A particle in a convex heptagon

The vertices are A(6, 0), B(8, 1), C(9, 4), D(7, 5), E(4, 5), F(0, 2) and G(0, 1). Bound the lowest eigenvalue λ of the continuum −∇² with hard walls.

Bounds are rounded outwards (lower ones down, upper ones up), and mean energies are rounded up. Gaps and errors come from the printed bounds.

Each side has a linear function d that vanishes on it, and a point's distance from it is d/|∇d|.

side | function | length | value at (6, 3) | length/distance
AB | d₁ = 2y + 6 − x | √5 | 6 | 5/6
BC | d₂ = y + 23 − 3x | √10 | 8 | 5/4
CD | d₃ = 17 − x − 2y | √5 | 5 | 1
DE | d₄ = 5 − y | 3 | 2 | 3/2
EF | d₅ = 3x + 8 − 4y | 5 | 14 | 25/14
FG | d₆ = x | 1 | 6 | 1/6
GA | d₇ = x + 6y − 6 | √37 | 18 | 37/18

The area is S = 31.5, the perimeter P = 22.717, and the last column adds up to Q = 8.5913. As d₁ + 8d₄ + d₇ = 40, the inradius is R ≤ 40/(√5 + 8 + √37) ≤ 2.452. With j = 2.4048255… the first zero of J₀, the classical inequalities for convex regions give:

name | inequality | bound
Hersch | λ ≥ (π/2R)² | 0.4103
Makai | λ ≥ (πP/4S)² | 0.3208
Faber–Krahn | λ ≥ πj²/S | 0.5767
Pólya–Szegő | λ ≤ j²Q/2S | 0.7887
Pólya | λ ≤ (πP/2S)² | 1.284

Next, |∇ψ|² = (1/5)(∂xψ + 2∂yψ)² + (1/5)(2∂xψ − ∂yψ)². The longest chords in these directions are (31/13)×(1, 2) (between D and (60/13, 3/13)) and (14/5)×(2, −1) (between B and (12/5, 19/5)). On a chord t×v, the squared derivative along v costs at least π²/t², so λ ≥ π²(169/4805 + 5/196) ≥ 0.5989.

Barta's bound is the infimum of −∇²φ/φ for a positive φ. With φ = d₁^0.1 d₂^0.9 d₃^0.5 d₄^0.5 d₅^0.6 d₆^0.6 d₇^0.9 that ratio is

0.45/d₁² + 0.9/d₂² + 1.25/d₃² + 0.25/d₄² + 6/d₅² + 0.24/d₆² + 3.33/d₇² − 0.9/(d₁d₂) + 0.3/(d₁d₃) + 0.2/(d₁d₄) + 1.32/(d₁d₅) + 0.12/(d₁d₆) − 1.98/(d₁d₇) − 0.9/(d₂d₃) + 0.9/(d₂d₄) + 14.04/(d₂d₅) + 3.24/(d₂d₆) − 4.86/(d₂d₇) − 1/(d₃d₄) − 3/(d₃d₅) + 0.6/(d₃d₆) + 11.7/(d₃d₇) − 2.4/(d₄d₅) + 5.4/(d₄d₇) − 2.16/(d₅d₆) + 22.68/(d₅d₇) − 1.08/(d₆d₇).

Exact Bernstein coefficients on 18 triangles show it to be at least 0.497. At (5.2, 2.9), where d = (6.6, 10.3, 6, 2.1, 12, 5.2, 16.6), it is 0.4985. This bound is below Faber–Krahn's.

Crouzeix–Raviart elements prove λ₂ ≥ 1.34, so Temple's bound is mean − variance/(1.34 − mean). The trial states are d₁d₂d₃d₄d₅d₆d₇ times a polynomial. The mean energy and variance below belong to the polynomial that is best for Temple, and Rayleigh's upper bound has its own.

degree | terms | mean | variance | Temple | Rayleigh | gap/Rayleigh | time
0 | 1 | 0.7894 | 0.30454 | 0.2362 | 0.7894 | 70% | 6 ms
1 | 3 | 0.7823 | 0.2865 | 0.2685 | 0.7408 | 64% | 8 ms
2 | 6 | 0.8269 | 0.2159 | 0.4061 | 0.7077 | 43% | 9 ms
4 | 15 | 0.8507 | 0.1713 | 0.5006 | 0.6934 | 28% | 10 ms
6 | 28 | 0.8429 | 0.1457 | 0.5498 | 0.6904 | 20% | 20 ms
8 | 45 | 0.8392 | 0.1309 | 0.5778 | 0.68935 | 16% | 40 ms

Lehmann–Goerisch with 901 quintic finite-element functions gives 0.6884471 ≤ λ ≤ 0.6884481. Measured from the latter, Temple's error at degree 8 is about 120 times Rayleigh's. At D, with 153.4°, ψ grows as r^1.17, but these polynomials as r².